Weighted clusters for the spin-1/2 XY model in a field on a bond-depleted checkerboard lattice, J = (1, 0.5), Δ = 0, h = 0.25

Spins 1/2 sit on an infinite checkerboard lattice with 1/2 of its bonds removed. Its 2D cell has four sites (A, B1, B2, C), and B1(1,0) is B1 shifted by (1,0) cells. Each cell's six bonds form two symmetry classes:
class 1, J₁ = 1: A–B1, A–B1(1,0), A–B2, A–B2(1,0) (making one-dimensional strands)
class 2, J₂ = 0.5: A–C, A–C(0,1) (making chains)
H = Σ J (SˣᵢSˣⱼ + SʸᵢSʸⱼ + Δ SᶻᵢSᶻⱼ) − h Σ Sᶻᵢ counts each bond once, with Δ = 0, h = 0.25 and ħ = 1. Bound the ground-state energy per site, e.

Bounds are rounded outwards (lower ones down, upper ones up), and the levels in the term-by-term sum down. Unless stated otherwise, gaps and percentages come from the printed numbers.

Let t₁, t₂ be the means of ⟨SˣSˣ + SʸSʸ⟩ over each class, z₁, z₂ those of ⟨SᶻSᶻ⟩ over each class and m(A), m(B), m(C) those of ⟨Sᶻ⟩ over each letter's sites. Then e = t₁ + 0.25 t₂ − 0.0625 m(A) − 0.125 m(B) − 0.0625 m(C). Let each bond take the field 0.05 |J| from an A site, 0.125 |J| from a B site and 0.25 |J| from a C site. One bond splits by its total Sᶻ, with levels ±√(0.5² + 0.0375²), −0.0875, 0.0875 in class 1; ±√0.065, −0.075, 0.075 in class 2. Term by term, e ≥ −0.5015 − (1/2) × 0.255 = −0.6290.

Any state bounds e from above. These repeat a unit along the given cell vectors, perhaps with commuting or disjoint gates on top, so that interval arithmetic can evaluate them on the infinite lattice.
optimized unit | repeated by | e ≤
four unentangled spins | (1,0) (0,1) | −0.3292
four spins with 6 commuting gates exp(−iθSᶻSᶻ), one a bond, in local axes | (1,0) (0,1) | −0.3563
one 16-site cluster | (4,0) (0,1) | −0.3554
one 16-site cluster joined by two 4-site gates | (4,0) (0,1) | −0.3600

For Anderson's cluster bound, spread one cell's total couplings, 4 for t₁, 1 for t₂, 0 for z₁, 0 for z₂, −0.25 for m(A), −0.5 for m(B) and −0.25 for m(C), over the matching terms in a cluster, to make an operator W. Averaged over its symmetry copies, ⟨W⟩ = 4e in the ground state, so e ≥ λ/4 for its lowest eigenvalue λ. The weights can be tuned, and other terms added with weights that cancel over equivalent places, since neither changes that average. These are six of 50 clusters tried with tuned weights, each the best trade-off of bound and simplicity in its size range, except V, picked as a weaker contrast:
I, A with four of its six neighbours: A, B1, B1(1,0), B2, C
II, A with its six neighbours: A, C, C(0,1), B1, B2, B1(1,0), B2(1,0)
III, A with its six neighbours and two further sites: A, C, C(0,1), B1, B2, B1(1,0), B2(1,0), A(1,0), A(−1,0)
IV, a class-1 square with its eight neighbours: A, B1, A(−1,0), B2, B1(1,0), B1(−1,0), B2(1,0), B2(−1,0), C, C(−1,0), C(0,1), C(−1,1)
V, an octagon with four of its 14 neighbours: A, B2, A(−1,0), C(−1,0), A(−1,−1), B1(0,−1), A(0,−1), C, B2(1,0), B2(−1,0), B1(1,−1), B1(−1,−1)
VI, a class-1 square with its eight neighbours and two further sites: A, B1, A(−1,0), B2, B1(1,0), B1(−1,0), B2(1,0), B2(−1,0), A(1,0), A(−2,0), C, C(−1,0), C(0,1), C(−1,1)

The table has certified lower bounds on e, with the number of free weights in brackets. The gap is from a row's best bound to the best trial state's energy, relative to that energy's magnitude, 0.3600.
cluster | sites | bonds by class | equal weights | tuned weights | added pair terms | added three-site terms | gap | seconds
I | 5 | 3+1 | −0.4087 | −0.4087 (6) | −0.4087 (8) | −0.4087 (16) | 14% | 0.2
II | 7 | 4+2 | −0.3834 | none free | none free | none free | 6.5% | 0.3
III | 9 | 8+2 | −0.3930 | −0.3758 (3) | none free | −0.3758 (7) | 4.4% | 1
IV | 12 | 8+4 | −0.3756 | −0.3726 (3) | −0.3712 (9) | −0.3711 (40) | 3.1% | 6
V | 12 | 8+4 | −0.4157 | −0.4036 (3) | −0.4008 (9) | −0.4005 (40) | 11% | 5
VI | 14 | 12+4 | −0.3835 | −0.3705 (6) | −0.3697 (18) | not run | 2.7% | 13
On VI, tuned weights close 55% of the gap from −0.3835 and added pair terms 3.4%. The 9 sites of III beat the 12 of V by 0.0247.

Number the sites of IV from 1 to 12. Each row's terms share its weight evenly.
for | terms | equal weight | mean in a ground state of that W | tuned weight
t₁ | 1–2, 1–4, 2–3, 3–4 | 2 | −0.276 | 3.1
t₁ | 1–5, 1–7, 3–6, 3–8 | 2 | −0.288 | 0.9
t₂ | 1–9, 1–11, 3–10, 3–12 | 1 | −0.229 | 1
z₁ | 1–2, 1–4, 2–3, 3–4 | 0 | −0.043 | −1
z₁ | 1–5, 1–7, 3–6, 3–8 | 0 | −0.051 | 1
z₂ | 1–9, 1–11, 3–10, 3–12 | 0 | −0.016 | 0
m(A) | 1, 3 | −0.25 | 0.022 | −0.25
m(B) | 2, 4 | −1/6 | 0.088 | −0.4
m(B) | 5, 6, 7, 8 | −1/3 | 0.173 | −0.1
m(C) | 9, 10, 11, 12 | −0.25 | 0.273 | −0.25
Equal weights let t₁ be −0.288 on 1–5 but −0.276 on the equivalent 1–2. Tuning gives these two terms the weights 0.23 and 0.78, and both means become −0.281 in a mixture of the tuned W's lowest states. For total Sᶻ = 0, 1, 2, 3, 4, W's lowest levels are −1.4532, −1.4859, −1.4908, −1.4632, −1.3837, and no other sector goes below the least of them. With these rounded weights, interval Cholesky factorization proves W ≥ −1.4908, so e ≥ −0.3727. The table's −0.3726 comes from a separate certificate, with the weights tuned to seven decimals.

That optimum still tells apart operators that the lattice makes equivalent. Added terms equalize the sets (a), (b) and (c) in turn, each the best of up to four tried, using three of the six further free weights.
set | added terms | mean just before its turn | weight
(a) | SˣSˣ + SʸSʸ on 2–9, 2–10, 4–11, 4–12 | 0.203 | −0.59
(a) | SˣSˣ + SʸSʸ on 5–9, 6–10, 7–11, 8–12 | 0.223 | 0.59
(b) | Sᶻ₂Sᶻ₉, Sᶻ₂Sᶻ₁₀, Sᶻ₄Sᶻ₁₁, Sᶻ₄Sᶻ₁₂ | 0.023 | −0.49
(b) | Sᶻ₅Sᶻ₉, Sᶻ₆Sᶻ₁₀, Sᶻ₇Sᶻ₁₁, Sᶻ₈Sᶻ₁₂ | 0.028 | 0.49
(c) | SˣSˣ + SʸSʸ on 2–11, 2–12, 4–9, 4–10 | 0.206 | −0.07
(c) | SˣSˣ + SʸSʸ on 5–11, 6–12, 7–9, 8–10 | 0.225 | 0.07
The ten earlier weights are now 2.97, 1.03, 1, −0.71, 0.71, 0, −0.25, −0.31, −0.19, −0.25. With this rounding, W ≥ −1.4858, so e ≥ −0.3715, a gain of 0.0012. With unrounded weights, the three steps bring 39.8%, 47.6% and 12.6% of the gain. The table's −0.3712 comes from a separate certificate, with all nine free weights tuned to seven decimals.

The best lower bound is the table's entry for VI with added pair terms, whose certificate isn't printed. So −0.3697 ≤ e ≤ −0.3600, which is 0.0308 to 0.0405 below the unentangled state's −0.3292. Diagonalizing 16 sites with periods (2,1) (2,−1) gives an uncertified −0.3684.
uncertified mean | optimum of cluster VI | best trial state | difference × coefficient in e
t₁ | −0.2776 | −0.2754 | 0.0022
t₂ | −0.2266 | −0.2085 | 0.0045
z₁ | −0.0437 | −0.0436 | 0.0000
z₂ | −0.0154 | −0.0063 | 0.0000
m(A) | 0.0260 | 0.0257 | 0.00002
m(B) | 0.1313 | 0.1238 | 0.0009
m(C) | 0.2769 | 0.2471 | 0.0019
The last column adds up to 0.0095, which differs from cluster VI's gap of 0.0097 owing to rounding.

Retuning cluster IV, without added terms, at other values of h gives these bounds, beside some of its uncertified means:
h | e ≥ | m(A) | m(B) | m(C)
0.05 | −0.3549 | 0.004 | 0.01 | 0.01
0.45 | −0.4081 | 0.05 | 0.22 | 0.39
0.65 | −0.4549 | 0.08 | 0.29 | 0.43
1.05 | −0.5752 | 0.16 | 0.34 | 0.45
Used as a trial state at another h, the original ground state has energy e + (−0.25 m(A) − 0.5 m(B) − 0.25 m(C))(h − 0.25), which can't be below that row's bound. Since e ≤ −0.3600, h = 0.65 gives 0.25 m(A) + 0.5 m(B) + 0.25 m(C) ≤ (−0.4549 + 0.3600)/(−0.4) ≤ 0.238 and h = 0.05 gives 0.25 m(A) + 0.5 m(B) + 0.25 m(C) ≥ (−0.3549 + 0.3600)/0.2 ≥ 0.025.